A sum of squares for a Heisenberg magnet on an infinite chain of period three

Site i has spin sᵢ and spin vector Sᵢ (ħ = 1). H is the sum of h over all shifts of the site numbers by multiples of 3. Enclose the ground-state energy per cell, e₀, for
  (a) h = S₁·S₂ + 3S₂·S₃ + S₃·S₄, with all spins 1/2
  (b) h = 2S₁·S₂ + 3S₂·S₃ + S₃·S₄, with all spins 1/2

Bounds are rounded outwards (lower ones down, upper ones up). Percentages come from the rounded numbers as printed.

(a) The aim is to write the energy as a constant plus squares A†A, whose means cannot be negative. Write [i j] for 4Sᵢ·Sⱼ. For spins ½, [i j]² = 3 − 2[i j] and [i j][j k] + [j k][i j] = 2[i k]. H is unchanged by shifts. Average the ground state over them, and write ≃ between operators that then have equal means. Let K = 4h = [1 2] + 3[2 3] + [3 4], and take
  A₁ = 11 + 2[1 2] + 3[2 3]
    A₁² = 160 + 36[1 2] + 48[2 3] + 12[1 3]
  A₂ = 7 + 2[2 3] + [3 4]
    A₂² = 64 + 20[2 3] + 12[3 4] + 4[2 4]
Let W = A₁² + 3A₂², and compare it with the energy term by term:
operator | coefficient in W | in 36K
[1 2] | 36 | 36
[2 3] | 48 + 3·20 = 108 | 108
[3 4] | 3·12 = 36 | 36
[1 3] | 12 | 0
[2 4] | 3·4 = 12 | 0
1 | 160 + 3·64 = 352 | 0
So 36K ≃ W − 352 − 12[1 3] − 12[2 4]. As ⟨W⟩ ≥ 0 and each bracket is −3 or 1, 4e₀ ≥ (−352 − 12 − 12)/36 = −94/9 ≥ −10.4445.

For an upper bound, take the state, repeated every six sites, with
  S₄ + S₆ (spin 1) and S₅ + S₇ (spin 1) coupled to spin 0, with scalar product −2
  the singlet S₂·S₃ = −3/4
In a group of sites at its largest spin p, Sᵢ acts as sᵢ/p times the group's spin, and an inner bond gives sᵢsⱼ. A bond between separate factors of the state gives ⟨Sᵢᶻ⟩⟨Sⱼᶻ⟩. Two cells give e₀ ≤ [3·(−3/4) − 1/2 + 3·(−1/2) − 1/2]/2 = −19/8 = −2.375.

Hence −2.6112 ≤ e₀ ≤ −2.375, a gap of 9.9% of the trial energy's depth below the spectrum's mean (at 0). A ring of 12 sites gives −2.501 (uncertified).

(b) Average as before. Let K = 4h = 2[1 2] + 3[2 3] + [3 4], and take
  A₁ = 7 + 2[1 2] + [1 3] + 2[2 3]
    A₁² = 76 + 24[1 2] + 20[1 3] + 24[2 3]
  A₂ = 11 + 2[2 3] + 2[3 4] − 3[4 6]
    A₂² = 172 + 36[2 3] + 36[3 4] − 84[4 6] + 8[2 4] − 12[2 3][4 6] − 12[3 6] ≃ 172 + 36[2 3] + 36[3 4] − 84[1 3] + 8[2 4] − 12[2 3][4 6] − 12[3 6]
  A₃ = 5 + 2[2 3] + [3 4] + [3 6] + 2[4 6]
    A₃² = 55 + 12[2 3] + 12[3 4] + 12[3 6] + 14[4 6] + 4[2 4] + 4[2 6] + 8[2 3][4 6] ≃ 55 + 12[2 3] + 12[3 4] + 12[3 6] + 14[1 3] + 4[2 4] + 4[2 6] + 8[2 3][4 6]
Let W = 4A₁² + A₂² + A₃²:
operator | in W | in 48K
[1 2] | 4·24 = 96 | 96
[2 3] | 4·24 + 36 + 12 = 144 | 144
[3 4] | 36 + 12 = 48 | 48
[1 3] | 4·20 − 84 + 14 = 10 | 0
[2 4] | 8 + 4 = 12 | 0
[2 3][4 6] | −12 + 8 = −4 | 0
[3 6] | −12 + 12 = 0 | 0
[2 6] | 4 | 0
1 | 4·76 + 172 + 55 = 531 | 0
So 48K ≃ W − 531 − 10[1 3] − 12[2 4] + 4[2 3][4 6] − 4[2 6]. Thus 4e₀ ≥ (−531 − 10 − 12 − 12 − 4)/48 = −569/48 ≥ −11.8542.

For an upper bound, take the state, repeated every six sites, with
  S₂ + S₄ (spin 1) and S₁ + S₃ (spin 1) coupled to spin 0, with scalar product −2
  the singlet S₅·S₆ = −3/4
Two cells give e₀ ≤ [2·(−1/2) + 3·(−1/2) − 1/2 + 3·(−3/4)]/2 = −21/8 = −2.625.

Hence −2.9636 ≤ e₀ ≤ −2.625, a gap of 13% of the trial energy's depth below the spectrum's mean (at 0). A ring of 12 sites gives −2.827.